Enclosing the natural occupation numbers of barbituric acid

Barbituric acid, C₄H₄N₂O₃, has the SMILES O=C1CC(=O)NC(=O)N1, whose order numbers its heavy atoms. Its heavy atoms are held planar, with these (x, y, z) in Å and their images under x → −x and y → −y: O1 (0, −2.39, −1.10), C2 (0, −1.30, −0.57), C3 (0, 0, −1.35), N6 (0, 1.17, 0.82), C7 (0, 0, 1.57), O8 (0, 0, 2.78), H on C3 (0.87, 0, −2.01). The other hydrogens lie on the outer bisectors, with N–H = 1.01 Å. π means odd in x. Ĥ is the Coulomb Hamiltonian of 8 of its 12 valence π electrons (58 electrons in all are frozen) in 8 orbitals: π₃² π₄² π₅² π₆² of Hartree–Fock (RHF) in cc-pVDZ, and the 4 virtual π combinations closest to the STO-3G space. Its rounded integrals define a finite-basis problem, not the continuum one. Energies are in mEh, with totals counted from E(RHF) = −487.399 Eh. The Fock levels are π₃ −604, π₄ −531 (19% each on O1 and O5), π₅ −454 (32% each on N6 and N9), π₆ −447 (38% on O8), π₇ 175 (24% on C7), π₈ 229 (31% each on C2 and C4), π₉ 308 (38% on C7) and π₁₀ 610. Percentages are uncertified weights of orbitals on atoms and, below, of vectors in excitations i → a of the RHF determinant (only the largest are listed).

ψ is the lowest of 900 ¹A₁ states (in C₂v), and n₁ ≥ … ≥ n₈ are the eigenvalues of its spin-summed one-electron density matrix. Given sharp floors L under its energy and β under the next level, bound them from the energies E and occupations of trial states φ: configuration interaction truncated by excitation rank. Bounds are rounded outwards. Widths are taken from the printed bounds; other table entries, intermediate steps and diagnostics use unrounded values.

As an exception, sums of occupations come from their rounded bounds. The margin (±) from Weyl's inequality is rounded up.

The second ¹A₁ level (77% π₆ → π₇), rounded down, is β = 362. A verified Cholesky factorization of Ĥ − β plus a rank-one term proves that only ψ lies below it (this step needs the whole matrix, and is not timed below). A converged Temple bound gives L ≈ −46.465. By Eckart, the angle between φ and ψ has sin²θ ≤ (E − L)/(β − L). Half of any orbital's occupation is a probability, sin²α, and no measurement separates two states by more than their angle, so α moves by at most θ. By min–max this holds for each n_k.

CISD lies 1.5039 above L, so θ ≤ arcsin √(1.5039/408.465) ≈ 0.06072. Its n₅ = 0.0360 has α = 0.1345, so ψ's lies between 2 sin²(0.1345 − θ) and 2 sin²(0.1345 + θ), in [0.010, 0.076]. Its n₄ = 1.9642 has α = 1.4365, so ψ's lies between 2 sin²(1.4365 − θ) and 2 sin²(1.4365 + θ), in [1.924, 1.990]. Weyl's inequality with the trace distance gives only n₅ = 0.0360 ± 0.122, which does not even prove it positive. The last column divides by the uncertified true n₅ = 0.0393.
φ | dimension | ms to find φ | E − L | θ ≤ | true θ (uncertified) | n₄ of φ | of ψ | n₅ of φ | of ψ | width/n₅
RHF | 1 | <0.1 | 46.5 | 0.345 | 0.23 | 2 | [1.772, 2] | 0 | [0, 0.228] | 5.8
CISD | 81 | 0.5 | 1.50 | 0.0608 | 0.031 | 1.9642 | [1.924, 1.990] | 0.0360 | [0.010, 0.076] | 1.7
CISDT | 289 | 4 | 1.27 | 0.0558 | 0.027 | 1.9638 | [1.928, 1.988] | 0.0364 | [0.012, 0.073] | 1.6
CISDTQ | 611 | 20 | 0.0136 | 0.00578 | 0.0023 | 1.9610 | [1.9577, 1.9642] | 0.0393 | [0.0361, 0.0426] | 0.17
CISDTQ5 | 819 | 50 | 0.00762 | 0.00432 | 0.0016 | 1.9610 | [1.9585, 1.9634] | 0.0393 | [0.0369, 0.0418] | 0.12

With CISDTQ5's θ ≤ 0.00432:
occupation | φ's natural orbital | in φ | α | in ψ
n₁ | 52% π₅ | 1.9956 | 1.5240 | [1.9947, 1.9964]
n₂ | 54% π₄ | 1.9821 | 1.4760 | [1.9804, 1.9837]
n₃ | 54% π₆ | 1.9645 | 1.4372 | [1.9622, 1.9668]
n₄ | 52% π₃ | 1.9610 | 1.4306 | [1.9585, 1.9634]
n₅ | 100% π₈ | 0.0393 | 0.1406 | [0.0369, 0.0418]
n₆ | 86% π₇ | 0.0386 | 0.1394 | [0.0362, 0.0411]
n₇ | 87% π₉ | 0.0183 | 0.0957 | [0.0166, 0.0200]
n₈ | 95% π₁₀ | 0.0006 | 0.0173 | [0.00033, 0.00094]

The weak occupations, from n₅ on, add up to [0.090, 0.104], while 8 less the others gives [0.089, 0.105]. Between 0.02 and 1.98, a common rule for choosing active orbitals, lie n₃ to n₆, and n₇ remains undecided. Lowering L by 0.1 would widen n₅ to [0.030, 0.049], by 1 to [0.016, 0.072] and by 10 to [0, 0.171].